Exactly solvable pieces for the spin-1 Heisenberg model on a bond-depleted simple cubic lattice, J = (1/3, 1/2, 2/3, −1)

Spins 1 sit on an infinite simple cubic lattice with 2/9 of its bonds removed. Its 3D cell has six sites (A1, A2, B, C1, C2, D), and B(−1,0,0) is B shifted by (−1,0,0) cells. Each cell's 14 bonds form four symmetry classes:
class 1, J₁ = 1/3: A1–B, A1–B(−1,0,0), A2–B(0,0,1), A2–B(−1,0,1) (making one-dimensional strands)
class 2, J₂ = 1/2: A1–C2, A1–C2(−1,0,0), A2–C1, A2–C1(1,0,0) (making chains)
class 3, J₃ = 2/3: A1–C1, A1–C1(0,1,0), A2–C2, A2–C2(0,−1,0) (making chains)
class 4, J₄ = −1: B–D, B–D(0,−1,0) (making chains)
H = Σ J Sᵢ·Sⱼ counts each bond once, with ħ = 1. Bound the ground-state energy per site, e.

Decimal bounds are rounded outwards (lower ones down, upper ones up). Gaps and percentages come from the printed numbers.

Let cₖ be the mean of ⟨S·S⟩ over class k. The classes have 2/3, 2/3, 2/3 and 1/3 bonds per site, so e = (2/9)c₁ + (1/3)c₂ + (4/9)c₃ − (1/3)c₄. An operator inequality on a small piece, averaged over its symmetry copies, constrains c₁, c₂, c₃ and c₄ in any state. Minimizing e under such constraints gives a lower bound. A piece's sites are numbered as listed, and a sum of spins shares its letter with its quantum number.

Single bonds allow −2 ≤ c₁, c₂, c₃, c₄ ≤ 1, so e ≥ −7/3, with the optimum c = (−2, −2, −2, 1).

Stars.
(a) On the four-arm star {A1, B, C1, B(−1,0,0), C1(0,1,0)}, K = S₂+S₃+S₄+S₅ and T = S₁+K give S₁·K = (1/2)T(T+1) − (1/2)K(K+1) − 1, with minimum −5 at (K, T) = (4, 3) (next −4 at (3, 2), then −3 at (2, 1)). Its bonds 1–2, 1–4 (class 1) and 1–3, 1–5 (class 3) give 2c₁ + 2c₃ ≥ −5, which the last optimum's −8 violates.
(b) The four-arm star {A1, C1, C2, C1(0,1,0), C2(−1,0,0)} has the levels of (a). Its bonds 1–3, 1–5 (class 2) and 1–2, 1–4 (class 3) give 2c₂ + 2c₃ ≥ −5, which the last optimum's −8 violates.
(c) On the six-arm star {A1, B, C1, C2, B(−1,0,0), C1(0,1,0), C2(−1,0,0)}, K = S₂+…+S₇ and T = S₁+K give S₁·K = (1/2)T(T+1) − (1/2)K(K+1) − 1, with minimum −7 at (K, T) = (6, 5) (next −6 at (5, 4), then −5 at (4, 3)). Its bonds 1–2, 1–5 (class 1), 1–4, 1–7 (class 2) and 1–3, 1–6 (class 3) give 2c₁ + 2c₂ + 2c₃ ≥ −7, which the last optimum's −12 violates.
By c₄ ≤ 1, (a), (b) and (c), e = (1/3)(−c₄) + (1/18)(2c₁ + 2c₃) + (1/9)(2c₂ + 2c₃) + (1/18)(2c₁ + 2c₂ + 2c₃) ≥ −1/3 − 5/18 − 5/9 − 7/18 = −14/9, now at c = (−1, −1, −3/2, 1).

Complete multipartite pieces.
(d) On the square {A1, A2, C1, C2} (opposite corners first), K = S₁+S₂, L = S₃+S₄ and T = K+L give K·L = (1/2)T(T+1) − (1/2)L(L+1) − (1/2)K(K+1), with minimum −6 at (K, L, T) = (2, 2, 0) (next −5 at (2, 2, 1)). Its bonds 1–4, 2–3 (class 2) and 1–3, 2–4 (class 3) give 2c₂ + 2c₃ ≥ −6, which the last optimum's −5 satisfies.
They gain nothing, as c = (−1, −1, −3/2, 1) still satisfies all 3 inequalities kept for these pieces. The others are 2c₁ + 2c₂ ≥ −6, from equal weights on the square {A1, A1(1,0,0), B, C2} (opposite corners first); and 4c₁ ≥ −6, from equal weights on the square {A1, A2(0,0,−1), B, B(−1,0,0)} (opposite corners first).

Trial states give upper bounds.
Put B, C1, C2 and D down and A1 and A2 up in every cell. Then 4 of 4, 4 of 4, 4 of 4 and 0 of 2 bonds are antiparallel, so c = (−1, −1, −1, 1) and e ≤ −4/3 < −1.3333.
On each antiparallel bond, with i up and j down, now apply exp(−2iθ SˣᵢSʸⱼ), and write s = sin θ, u = cos θ. These gates commute, and a partner of spin S shortens a site's mean spin by u^(2S). Summing 2S over a site's partners gives m = 12 (A1, A2), 8 (B, C1, C2) and 0 (D). With g = uᵐ⁻¹, a gated bond's ⟨S·S⟩ is multiplied by gᵢgⱼ + s(gᵢ + gⱼ), and any other's by u^(2S) for each partner that its ends don't share:
  c₁ = −u¹⁸ − su⁷ − su¹¹
  c₂ = −u¹⁸ − su⁷ − su¹¹
  c₃ = −u¹⁸ − su⁷ − su¹¹
  c₄ = u⁸
At s = 0.09, c ≈ (−1.1030, −1.1030, −1.1030, 0.9680) and e ≤ −1.4256.

Each row keeps the pieces above it, except in the last column. Gaps run from the exact fractions above to the −1.4256 of the gated state, relative to its magnitude.
pieces added | inequalities kept for these pieces (the strongest for each left side) | e ≥ | gap | e ≥ from these and single bonds
single bonds | 8 | −2.3334 | 64% | −2.3334
stars | 21 | −1.5556 | 9.1% | −1.5556
complete multipartite pieces | 3 | −1.5556 | 9.1% | −1.8889
The last column also rests on:
  for complete multipartite pieces, e = (1/9)c₃ + (1/3)(−c₄) + (1/6)(2c₂ + 2c₃) + (1/18)(4c₁) ≥ −2/9 − 1/3 − 1 − 1/3 = −17/9
Of the inequalities kept in all rows together, 18 aren't printed above, as no bound in the table needs them.

So −1.5556 ≤ e ≤ −1.4256. The gated state leaves slack 0.0320 in c₄ ≤ 1, 0.5880 in (a), 0.5880 in (b) and 0.3820 in (c). Multiplied by 1/3, 1/18, 1/9 and 1/18, that is 8%, 25%, 50% and 16% of the gap of 0.1300 (99% in all, owing to rounding). With e ≤ −1.4256, single bonds and the lettered inequalities force −1.585 ≤ c₁ ≤ −0.165; c₂ ≤ −0.276; c₃ ≤ −0.415; c₄ ≥ 0.610.

Varying J₃ alone also uses:
  2c₃ ≥ −3, from equal weights on the two-arm star {A1, C1, C1(0,1,0)}
  c₁ + 2c₂ ≥ −4, from equal weights on the three-arm star {A1, B, C2, C2(−1,0,0)}
  2c₁ + 2c₂ ≥ −5, from equal weights on the four-arm star {A1, B, C2, B(−1,0,0), C2(−1,0,0)}
The bound is then a broken line:
J₃ | optimal c | e ≥
0 to 1/2 | (−1, −3/2, −1, 1) | −19/18 − (2/3)J₃
1/2 to 2 | (−1, −1, −3/2, 1) | −8/9 − J₃